# A lower bound for every wave function made of electron pairs in fixed orbitals: 6 electrons in 6 orbitals of the thiocyanate ion with its N–C bond stretched to 1.60 Å

The thiocyanate ion (CNS⁻, SMILES N#C[S-]), with its N–C bond stretched from 1.16 to 1.60 Å. It lies along z. Bond lengths in Å: C–S 1.62. We keep 6 electrons in 6 localized RHF/6-31G* orbitals, and freeze the other 24. Filled in the mean field: 1 = σ(N–C), 2 = πx(N–C), 3 = πy(N–C). Empty: 4 = πx*(N–C–S), 5 = πy*(N–C–S), 6 = σ*(N–C). Only h_pp and the Coulomb and exchange integrals are kept, as no others matter below.

H = Σ h_pq E_pq + ½ Σ (pq|rs) (E_pq E_rs − δ_qr E_ps), where E_pq = a†_p↑ a_q↑ + a†_p↓ a_q↓. It is defined by these rounded integrals, in millihartree, with h_pq = h_qp and (pq|rs) = (qp|rs) = (rs|pq). Any others are zero.
h11 = −2997, h22 = −2401, h33 = −2401, h44 = −2019, h55 = −2019, h66 = −2401
(11|11) = 656, (11|22) = 475, (11|33) = 475, (11|44) = 472, (11|55) = 472, (11|66) = 611, (22|22) = 485, (22|33) = 445, (22|44) = 418, (22|55) = 391, (22|66) = 515, (33|33) = 485, (33|44) = 391, (33|55) = 418, (33|66) = 515, (44|44) = 463, (44|55) = 427, (44|66) = 468, (55|55) = 463, (55|66) = 468, (66|66) = 673
(12|12) = 46, (13|13) = 46, (14|14) = 35, (15|15) = 35, (16|16) = 157, (23|23) = 20, (24|24) = 132, (25|25) = 12, (26|26) = 27, (34|34) = 12, (35|35) = 132, (36|36) = 27, (45|45) = 18, (46|46) = 32, (56|56) = 32

Proved bounds are rounded outwards, the gaps between them come from the printed numbers, and a number after “at most” is rounded up. Means, estimates and other approximate numbers below are rounded one at a time, so a list of them can miss its exact total in the last digit, and one that shows as zero may just be small.

Let E be the lowest energy of 6 electrons among states in which each of these orbitals is either empty or doubly occupied (seniority zero). They include perfect pairing, the antisymmetrized geminal power and pair coupled cluster in these orbitals, so a lower bound on E limits the expectation value of H in any of those wave functions.

## Pairs as hard-core bosons

Let b_p = a_p↓ a_p↑ and N_p = b_p†b_p, which is 0 or 1. The b of different orbitals commute, and b_p b_p† = 1 − N_p. On these states
H = Σ_p (2 h_pp + (pp|pp)) N_p + Σ_{p<q} (4 (pp|qq) − 2 K_pq) N_p N_q + Σ_{p<q} K_pq (b_p†b_q + b_q†b_p),
with K_pq = (pq|pq). Count departures from the mean-field state Φ by x_i = 1 − N_i for its filled orbitals and x_a = N_a for its empty ones. Then the first two sums are
D = −8616 + 1722 x1 + 769 x2 + 769 x3 + 1191 x4 + 1191 x5 + 2013 x6 + 1808 x1x2 + 1808 x1x3 − 1818 x1x4 − 1818 x1x5 − 2130 x1x6 + 1740 x2x3 − 1408 x2x4 − 1540 x2x5 − 2006 x2x6 − 1540 x3x4 − 1408 x3x5 − 2006 x3x6 + 1672 x4x5 + 1808 x4x6 + 1808 x5x6

## A trial state

Moving a pair from i to a raises D by some Δ. If that were the only excitation, it would have the amplitude −t, with t = K/(Δ/2 + √(Δ²/4 + K²)), and would lower the energy by K t. These are the main ones.

| i → a | K | Δ | t | K t |
| --- | --- | --- | --- | --- |
| 1 → 4 | 35 | 1095 | 0.032 | 1.1 |
| 1 → 5 | 35 | 1095 | 0.032 | 1.1 |
| 1 → 6 | 157 | 1605 | 0.097 | 15.2 |
| 2 → 4 | 132 | 552 | 0.2268 | 29.9 |
| 2 → 5 | 12 | 420 | 0.029 | 0.3 |
| 2 → 6 | 27 | 776 | 0.035 | 0.9 |
| 3 → 4 | 12 | 420 | 0.029 | 0.3 |
| 3 → 5 | 132 | 552 | 0.2268 | 29.9 |
| 3 → 6 | 27 | 776 | 0.035 | 0.9 |

Tuning the amplitudes numerically for the lowest energy gives
ψ = exp(−0.02 b4†b1 − 0.02 b5†b1 − 0.1 b6†b1 − 0.22 b4†b2 − 0.01 b5†b2 − 0.02 b6†b2 − 0.01 b4†b3 − 0.22 b5†b3 − 0.02 b6†b3) Φ.
Summing exactly over its 20 configurations gives ⟨x⟩ ≈ (0.011, 0.047, 0.047, 0.047, 0.047, 0.011). D has the mean −8547.1 and the hops −144.8, both rounded up, so E ≤ −8691.9.

## A nearly linear bound on D

The squares will need a positive multiple of each x, so first get rid of most of D's products. They are large, but they are nearly those of the square of the total charge. With y_i = −x_i and y_a = x_a, the sum Σ y is zero, so we may subtract (Σ λ_p y_p)(Σ y). That takes λ_p + λ_q from the coefficient of each y_p y_q, and λ_p from that of x_p, as x² = x. If every y_p y_q had the same coefficient, taking each λ to be half of it would remove them all. In general we tune the λ numerically for the best final bound, together with the bounds on the products that remain. That tuning allows the square of any combination of the b, or of the b†, and not only the simpler squares in the next section. Tuning the λ, with general squares and nothing rounded, reaches a lower bound of about −8698.5 (computed, not proved). With
λ = (1014, 822, 822, 718, 718, 1116),
D = −8616 + 708 x1 − 53 x2 − 53 x3 + 473 x4 + 473 x5 + 897 x6 − 28 x1x2 − 28 x1x3 − 86 x1x4 − 86 x1x5 + 96 x2x3 + 132 x2x4 − 68 x2x6 + 132 x3x5 − 68 x3x6 + 236 x4x5 − 26 x4x6 − 26 x5x6
Keep each positive product k_ia x_i x_a whose filled and empty orbitals are joined by a hop, and drop the other positive products. Bound each negative one by its own x, using x_p (1 − x_q) ≥ 0:
−28 x1x2 ≥ −28 x1, −28 x1x3 ≥ −28 x1, −86 x1x4 ≥ −86 x1, −86 x1x5 ≥ −86 x1, −68 x2x6 ≥ −68 x6, −68 x3x6 ≥ −68 x6, −26 x4x6 ≥ −26 x6, −26 x5x6 ≥ −26 x6
That leaves
D ≥ −8616 + 480 x1 − 53 x2 − 53 x3 + 473 x4 + 473 x5 + 709 x6 + 132 x2x4 + 132 x3x5

## Squares that vanish to first order

To first order in its amplitudes, a state like ψ is annihilated by B_i = b_i† + Σ_a t_ia b_a† and by B_a = b_a + Σ_i t_ia b_i. Subtract Σ z_p B_p†B_p from H. Subtract the square of b_i†b_a + t_ia too, with the weight k_ia, which uses up a kept product and costs k_ia t_ia². That removes the hop between i and a exactly if t_ia = K_ia/(z_i + z_a + k_ia). The squares of the B also contain z_p x_p + r_p (1 − x_p), where r_p = Σ_q z_q t_pq², which we round up, and the r are what lowers the bound. A hop c between two filled or two empty orbitals becomes a square when |c| (x_p + x_q) is added, so that is taken from the x too. The z should be as large as all this allows. Subtracting μ Σ y trades the filled orbitals' coefficients against the empty ones'. The numerically tuned value μ = 272 leaves room for
z = (678, 175, 175, 176, 176, 400)
B1 = b1† + (35/854) b4† + (35/854) b5† + (157/1078) b6†
B2 = b2† + (132/483) b4† + (12/351) b5† + (27/575) b6†
B3 = b3† + (12/351) b4† + (132/483) b5† + (27/575) b6†
B4 = b4 + (35/854) b1 + (132/483) b2 + (12/351) b3
B5 = b5 + (35/854) b1 + (12/351) b2 + (132/483) b3
B6 = b6 + (157/1078) b1 + (27/575) b2 + (27/575) b3

The squares' cross terms also change the hops between two filled or two empty orbitals, to c = K_pq − Σ_s z_s t_ps t_qs. The table below adds up their unrounded sizes for each orbital, and rounds up. The c are about
41.0 for 1–2, 41.0 for 1–3, 15.8 for 2–3, 13.6 for 4–5, 25.4 for 4–6, 25.4 for 5–6

| orbital | coefficient of x, with μ | z | r | sizes of its leftover hops | what is left |
| --- | --- | --- | --- | --- | --- |
| 1 | 752 | 678 | 9.08 | 82.1 | 0.98 |
| 2 | 219 | 175 | 14.24 | 56.9 | 1.34 |
| 3 | 219 | 175 | 14.24 | 56.9 | 1.34 |
| 4 | 201 | 176 | 14.42 | 39.1 | 0.32 |
| 5 | 201 | 176 | 14.42 | 39.1 | 0.32 |
| 6 | 437 | 400 | 15.16 | 50.9 | 1.26 |

No leftover is negative. The terms k t² add up to at most 19.72. Hence E ≥ −8616 − 9.08 − 14.24 − 14.24 − 14.42 − 14.42 − 15.16 − 19.72 = −8717.28.

The lower bound is at most 25.4 below the upper bound. Evaluating each nonnegative part in ψ shows where that slack lies.

| part | slack |
| --- | --- |
| the squares for the filled orbitals | 3.5 |
| the squares for the empty orbitals | 2.8 |
| the squares for the leftover hops | 12.3 |
| the squares of the b_i†b_a + t | 1.6 |
| the products that were dropped or bounded | 4.8 |
| the leftover terms in x, and rounding | 0.2 |
| rounding of the total and of the rows above | 0.2 |

## Putting the other hops to work

A hop K between two filled or two empty orbitals was paid for by the plain square of b_p + b_q or its adjoint, which doesn't vanish on ψ. Use the square of B_p + B_q instead. It pays for part of the main hops as well, and should win back up to about K Σ_s (t_ps + t_qs)².

| hop | K | estimated gain |
| --- | --- | --- |
| 1–2 | 46 | 6.5 |
| 1–3 | 46 | 6.5 |
| 2–3 | 20 | 4.0 |
| 4–5 | 18 | 3.5 |
| 4–6 | 32 | 4.6 |
| 5–6 | 32 | 4.6 |

Do this for 1–2, 1–3, 2–3, 4–5, 4–6 and 5–6. So subtract Σ Z_pq B_p†B_q, where the matrix Z has z on its diagonal and these K off it, and is positive definite. The amplitudes must now solve Σ_j Z_ij t_ja + Σ_b t_ib Z_ba + k_ia t_ia = K_ia, and r_p = Σ t_pq Z_qs t_sp. With μ = 263, take
z = (744, 216, 216, 215, 215, 449)
B1 = b1† + 0.0205 b4† + 0.0205 b5† + 0.129 b6†
B2 = b2† + 0.2314 b4† + 0.0038 b5† + 0.0198 b6†
B3 = b3† + 0.0038 b4† + 0.2314 b5† + 0.0198 b6†
B4 = b4 + 0.0205 b1 + 0.2314 b2 + 0.0038 b3
B5 = b5 + 0.0205 b1 + 0.0038 b2 + 0.2314 b3
B6 = b6 + 0.129 b1 + 0.0198 b2 + 0.0198 b3

The squares' cross terms also change the hops between two filled or two empty orbitals, to c = K_pq − Z_pq − Σ t_ps Z_su t_uq. The table below adds up their unrounded sizes for each orbital, and rounds up. The c are about
−3.3 for 1–2, −3.3 for 1–3, −1.8 for 2–3, −2.2 for 4–5, −4.5 for 4–6, −4.5 for 5–6

| orbital | coefficient of x, with μ | z | r | sizes of its leftover hops | what is left |
| --- | --- | --- | --- | --- | --- |
| 1 | 743 | 744 | 8.01 | 6.6 | 0.41 |
| 2 | 210 | 216 | 12.03 | 5.1 | 0.93 |
| 3 | 210 | 216 | 12.03 | 5.1 | 0.93 |
| 4 | 210 | 215 | 12.37 | 6.8 | 0.57 |
| 5 | 210 | 215 | 12.37 | 6.8 | 0.57 |
| 6 | 446 | 449 | 13.04 | 9 | 1.04 |

No leftover is negative. Rounding the amplitudes leaves hops between filled and empty orbitals whose sizes add up to at most 0.15. The terms k t² add up to at most 14.14. Hence E ≥ −8616 − 8.01 − 12.03 − 12.03 − 12.37 − 12.37 − 13.04 − 0.15 − 14.14 = −8700.14.

The lower bound is at most 8.3 below the upper bound. Evaluating each nonnegative part in ψ shows where that slack lies.

| part | slack |
| --- | --- |
| the squares for the filled orbitals | 0.8 |
| the squares for the empty orbitals | 0.5 |
| the squares for the leftover hops | 1.0 |
| the squares of the b_i†b_a + t | 0.7 |
| the products that were dropped or bounded | 4.8 |
| the leftover terms in x, and rounding | 0.4 |
| rounding of the total and of the rows above | 0.1 |

## Testing a natural-orbital functional

Piris's functional PNOF7 prescribes the means of x_p x_q and b_p†b_q directly, without a wave function. Pair the orbitals as 1–6, 2–4 and 3–5, and let φ_p = √(⟨x_p⟩(1 − ⟨x_p⟩)). The two orbitals of a pair are excited together, with ⟨b_i†b_a⟩ = −φ_i. Orbitals of different pairs are excited independently, and yet have ⟨b_p†b_q⟩ = −φ_p φ_q. With ⟨x⟩ = 0.02, 0.069 and 0.069 for the pairs, which is near its minimum, and 0 for any other orbital, its energy is about −8712.3. That is below the bound, so no paired state has these means, and some part of the proof must be negative for them.

| part | value for PNOF7 |
| --- | --- |
| the squares for the filled orbitals | −15.5 |
| the squares for the empty orbitals | −11.4 |
| the squares for the leftover hops | 3.6 |
| the squares of the b_i†b_a + t | 1.4 |
| the products that were dropped or bounded | 9.3 |
| the leftover terms in x, and rounding | 0.5 |
| rounding of the total and of the rows above | −0.1 |

## Result

So, rounding outwards, −8700.2 ≤ E ≤ −8691.9 is proved for this Hamiltonian. The window is 8.3 millihartree wide, against the 75.9 by which the upper bound lies below the mean-field determinant. Diagonalizing in floating point gives E ≈ −8692.1, which isn't part of the proof.